Onsager's lower bound for Bk²⁺

The berkelium ion Bk²⁺ has 95 electrons and a fixed nucleus, with H = Σᵢ(−½∇ᵢ² − 97/rᵢ) + W (continuum, nonrelativistic, atomic units), where W sums 1/rᵢⱼ over 4465 pairs. Bound its lowest energy E by replacing W with a one-electron potential.

Bounds are rounded outwards (lower ones down, upper ones up). Gaps and percentages come from the printed numbers.

The Hartree–Fock determinant [Rn] 5f⁹ ⁶H° gives E ≤ −29099. Its repulsion, 10820, is a spherical Hartree energy of 11291 less X = 471 for exchange and self-interaction. Dropping W leaves hydrogenic shells with 2, 8, 18, 32 and 35 electrons, so E ≥ −97²(2/2 + 8/8 + 18/18 + 32/32 + 35/50) ≥ −44223.

Smear each electron into a unit cloud ∝ exp(−|x − xᵢ|²/s²). By Newton's theorem two clouds repel by at most 1/rᵢⱼ, and the 95 clouds minus any screening charge σ have positive Coulomb energy, a square that we drop. If σ is a sum of Gaussians with charges q and radii a,

W ≥ Σᵢu(rᵢ) − D,  u(r) = Σq erf(r/√(a² + s²))/r − 1/(√(2π)s),  D = ΣΣqq′/√(π(a² + a′²)).

The electrons are now independent, so E is at least the sum of the 95 lowest levels of −½∇² − 97/r + u, less D. One Gaussian, with q = 71.4, a = 0.21 and s = 0.056, makes u = 71.4 erf(r/√0.047236)/r − 1/(0.056√(2π)) and D = 71.4²/(0.21√(2π)) ≤ 9684.73. Sturm counts bound the levels from below, per electron: 1s² −4341.77, 2s² −823.83, 2p⁶ −820.68, 3s² −210.21, 3p⁶ −204.45, 3d¹⁰ −192.21, 4s² −63.04, 4p⁶ −58.30, 4d¹⁰ −48.14, 5s² −34.24, 5p⁶ −32.35, 4f¹⁴ −31.59, 5d¹⁰ −28.64, 6s² −23.36, 5f¹⁴ −22.97, 6p −22.44, so E ≥ −21163.76 − 9684.73 ≥ −30849.

Mean radii run from 0.016 to 1.8, so let each electron take, at each r, the allowed s that makes u largest. Each row refits the parameters (the first four rows start from the later ones), and its gap is measured from −29099.

Gaussians in σ | total charge | allowed widths | E ≥ | gap | gap/X | seconds
1 | 71.4 | 0.056 | −30849 | 1750 | 3.72 | 0.7
5 | 95 | 0.043 | −30139 | 1040 | 2.21 | 1
6 | 94.9 | 0.026, 0.095 | −29761 | 662 | 1.41 | 1
6 | 95.1 | 0.02, 0.055, 0.18 | −29662 | 563 | 1.20 | 1
1 | 70.7 | all | −30534 | 1435 | 3.05 | 0.5
2 | 83.8 | all | −29708 | 609 | 1.29 | 0.6
3 | 91.8 | all | −29581 | 482 | 1.02 | 2
4 | 93.3 | all | −29560 | 461 | 0.979 | 2
5 | 93.7 | all | −29558 | 459 | 0.975 | 4
6 | 94.9 | all | −29557 | 458 | 0.972 | 3

Of the first row's gap, more Gaussians alone remove 41%, free widths alone 18%, and both 74%.

With the single width 0.043, (q, a) = (5, 0.05), (14.7, 0.093), (34.1, 0.24), (27.3, 0.63), (13.9, 1.5) gives D ≤ 10684.29 and, per electron, the lower bounds 1s² −4253.19, 2s² −764.77, 2p⁶ −753.82, 3s² −198.76, 3p⁶ −189.42, 3d¹⁰ −168.21, 4s² −57.03, 4p⁶ −52.18, 4d¹⁰ −42.08, 4f¹⁴ −27.19, 5s² −19.51, 5p⁶ −17.52, 5d¹⁰ −13.80, 6s² −10.74, 6p⁶ −10.22, 7s² −9.62, 5f⁷ −9.56, so E ≥ −19454.68 − 10684.29 ≥ −30139.

The last row's (q, a) = (1.8, 0.016), (4.8, 0.04), (14.9, 0.098), (33.4, 0.25), (28.2, 0.65), (11.8, 1.4) gives D ≤ 11222.42 (the unrounded sum of self-energies near 80.8, 230, 904, 1780, 488, 39.7 and cross terms near 226, 305, 271, 88.1, 17.1, 762, 715, 235, 45.6, 2091, 721, 141, 1526, 313, 243). At a few radii, with one term for each Gaussian and the smeared electron's self-energy last, adding the terms as rounded:

r | best s | u(r) | screened charge 97 − ru
0.01 | 0.011 | 96 + 128 + 170 + 151 + 49 + 10 − 36 = 568 | 91.3
0.03 | 0.016 | 56 + 108 + 164 + 150 + 49 + 10 − 25 = 512 | 81.6
0.1 | 0.035 | 18.0 + 47.6 + 123.1 + 141.8 + 48.5 + 9.5 − 11.4 = 377.1 | 59.3
0.3 | 0.083 | 6.0 + 16.0 + 49.6 + 99.4 + 45.4 + 9.4 − 4.8 = 221.0 | 30.7
1 | 0.29 | 1.80 + 4.80 + 14.90 + 33.39 + 26.88 + 7.99 − 1.38 = 88.38 | 8.6
3 | 1.1 | 0.60 + 1.60 + 4.97 + 11.13 + 9.39 + 3.87 − 0.36 = 31.20 | 3.4

Its lowest levels, beside those of the bare nucleus:

subshell | electrons | −97²/2n² | level ≥ | running sum
1s | 2 | −4705 | −4153.27 | −8306.54
2s | 2 | −1176 | −734.23 | −9775.00
2p | 6 | −1176 | −713.65 | −14056.90
3s | 2 | −523 | −190.55 | −14438.00
3p | 6 | −523 | −179.95 | −15517.70
3d | 10 | −523 | −159.66 | −17114.30
4s | 2 | −294 | −50.64 | −17215.58
4p | 6 | −294 | −45.56 | −17488.94
4d | 10 | −294 | −35.90 | −17847.94
4f | 14 | −294 | −22.34 | −18160.70
5s | 2 | −188 | −11.89 | −18184.48
5p | 6 | −188 | −9.81 | −18243.34
5d | 10 | −188 | −6.07 | −18304.04
6s | 2 | −131 | −2.35 | −18308.74
6p | 6 | −131 | −1.74 | −18319.18
5f | 9 | −188 | −1.61 | −18333.67

So E ≥ −18333.67 − 11222.42 ≥ −29557, and the gap of 458 is 1.6% of the upper bound's size and 4.2% of the repulsion. Deleting each Gaussian in turn, without refitting, costs 91, 333, 1493, 2824, 693 and 52.

Evaluating each step in the determinant splits the gap (uncertified):

source | first row | last row
smearing | 680 | 198
square: clouds about their spherical mean | 391 | 254
square: that mean minus σ | 553 | 2
the rest: orbital relaxation, mesh and rounding | 126 | 4

The hole energy, u minus the potential of σ, stands in for exchange. Per electron:

orbital | ⟨r⟩ | s there | exchange | hole energy | ratio
1s | 0.016 | 0.012 | −34.2 | −51.7 | 1.5
2s | 0.065 | 0.026 | −14.4 | −24.8 | 1.7
2p | 0.055 | 0.024 | −14.3 | −27.7 | 1.9
3s | 0.16 | 0.050 | −7.49 | −13.5 | 1.8
3p | 0.15 | 0.047 | −7.36 | −14.3 | 1.9
3d | 0.13 | 0.042 | −7.22 | −15.1 | 2.1
4s | 0.34 | 0.093 | −4.08 | −7.42 | 1.8
4p | 0.34 | 0.093 | −3.93 | −7.54 | 1.9
4d | 0.33 | 0.091 | −3.66 | −7.58 | 2.1
4f | 0.32 | 0.088 | −3.26 | −7.52 | 2.3
5s | 0.69 | 0.20 | −1.92 | −3.64 | 1.9
5p | 0.72 | 0.21 | −1.77 | −3.54 | 2.0
5d | 0.80 | 0.23 | −1.45 | −3.21 | 2.2
5f | 1.1 | 0.33 | −0.962 | −2.33 | 2.4
6s | 1.6 | 0.52 | −0.635 | −1.38 | 2.2
6p | 1.8 | 0.61 | −0.497 | −1.20 | 2.4

Summed over the determinant's electrons, hole energies overshoot exchange by 35, 101, 132, 127, 44 and 5.7 in shells n = 1, 2, 3, 4, 5 and 6. The gap is 379 times the 5f orbital's binding energy, 1.21, far too coarse for ionization energies.